Bounds on the spread of a π₁ hole in isothiazole

Isothiazole, C₃H₃NS, is the planar ring S–N–CH–CH–CH, numbered 1 to 5 in that order. The ring atoms lie on a circle in the yz plane, with z pointing from its centre to S1 and numbers increasing from +z towards +y, and outside bonds are radial. It has S1–N2 = 1.67, N2–C3 = 1.32, C3–C4 = 1.43, C4–C5 = 1.38, C5–S1 = 1.72 and C–H = 1.09 Å. Ĥ is the Coulomb Hamiltonian of 6 π electrons (38 more are frozen) in 5 orbitals: π₁² π₂² π₃² of Hartree–Fock (RHF) in cc-pVDZ, and the 2 virtual π combinations closest to the STO-3G space. Its rounded integrals define a finite-basis problem, not the continuum one. Energies are in eV, with totals counted from E(RHF) = −567.306 Eh. The Fock levels are π₁ −15.19, π₂ −10.21 (36% on C5), π₃ −9.58 (50% on S1), π₄ 5.11 (33% on C5) and π₅ 9.10 (38% on C4). Percentages are uncertified weights of orbitals on atoms and, below, of vectors in excitations i → a of the RHF determinant (only the largest are listed).

ψ is the lowest of 50 ¹A′ states (in Cs). An electron is suddenly removed from π₁. Bound the probability F(t) that the ion is left less than t above ψ, from k Lanczos steps on the normalized hole state. Their diagonal and off-diagonal elements a_k and b_k are fixed by its first 2k energy moments (ψ comes from an untimed, verified diagonalization). Bounds are rounded outwards. Widths are taken from the printed bounds; other table entries, intermediate steps and diagnostics use unrounded values.

The π₁ spin orbital has occupation 0.9861, and its hole spreads over 75 ²A″ states with mean a₁ = 15.503, against Koopmans' 15.19. The variance, b₁² = 2.985², is 26% π₂² → π₄, 22% π₃² → π₄ and 15% π₂ π₃ → π₄. By Cantelli, F(12) ≤ 2.985²/(2.985² + 3.503²) ≈ 0.421 and F(24) ≥ 8.497²/(2.985² + 8.497²) ≈ 0.890.

With a₂ = 19.854 and b₂ = 5.400, the orthonormal polynomials at t = 18 are p₁ = 2.497/2.985 = 0.8365 and p₂ = (−1.854×0.8365 − 2.985)/5.400 = −0.8400. So a line at 18 can hold at most 1/(1 + 0.8365² + 0.8400²) ≈ 0.416. It does so when the Lanczos matrix is extended to 3×3 with the diagonal element 18 − 5.400×0.8365/(−0.8400) ≈ 23.4, which gives the rounded weights 0.5618 at 13.2, 0.4157 at 18 and 0.0225 at 27.6. By the Chebyshev–Markov–Stieltjes inequalities, its weight below t, without and with that line, encloses the true one: F(18) is in [0.561, 0.978]. No gap is needed.

The chain goes on with (a, b) = (31.9, 9.0), (33.9, 11.8), …, and 32 steps take 2 ms. The table bounds F(t), and its last row the most that any cell of a fine partition of the energy axis can hold:
t | k = 1 | k = 2 | k = 4 | k = 8 | k = 16 | k = 32
12 | [0, 0.421] | [0, 0.270] | [0, 0.074] | [0, 0.020] | [0.001, 0.002] | [0.001, 0.002]
14 | [0, 0.798] | [0, 0.798] | [0.104, 0.718] | [0.425, 0.670] | [0.653, 0.657] | [0.656, 0.657]
15 | [0, 0.973] | [0.061, 0.903] | [0.422, 0.751] | [0.616, 0.675] | [0.655, 0.658] | [0.656, 0.657]
16 | [0.026, 1] | [0.259, 0.937] | [0.537, 0.791] | [0.640, 0.685] | [0.656, 0.659] | [0.656, 0.658]
17 | [0.200, 1] | [0.438, 0.960] | [0.587, 0.850] | [0.648, 0.710] | [0.656, 0.663] | [0.657, 0.658]
18 | [0.411, 1] | [0.561, 0.978] | [0.619, 0.930] | [0.652, 0.802] | [0.656, 0.708] | [0.660, 0.662]
20 | [0.694, 1] | [0.715, 0.999] | [0.745, 0.995] | [0.872, 0.982] | [0.940, 0.971] | [0.959, 0.967]
24 | [0.890, 1] | [0.914, 1] | [0.956, 1] | [0.968, 0.997] | [0.975, 0.993] | [0.982, 0.992]
any one line | ≤ 1 | ≤ 0.87 | ≤ 0.69 | ≤ 0.67 | ≤ 0.66 | ≤ 0.66

Diagonalization (uncertified) finds the main lines 0.65 at 13.52 (63% π₁ hole), 0.060 at 18.52 (29% π₂ π₃ → π₄), 0.16 at 18.66 (18% π₂ π₃ → π₄) and 0.081 at 19.19 (28% π₂ π₃ → π₅). By k = 32, at least 34% of the π₁ hole is provably outside its strongest line.

For each hole, the same bounds on F at a window's two ends bound the weight in it:
hole | occupation | a₁ | b₁ | k | heaviest Ritz line | window | weight in it
π₁ | 0.986 | 15.50 | 2.99 | 32 | 0.654 at 13.52 | 12 to 16 | [0.654, 0.656]
π₂ | 0.962 | 10.95 | 2.97 | 32 | 0.915 at 10.13 | 8 to 12 | [0.914, 0.915]
π₃ | 0.985 | 9.88 | 2.68 | 32 | 0.957 at 9.34 | 7 to 11 | [0.957, 0.958]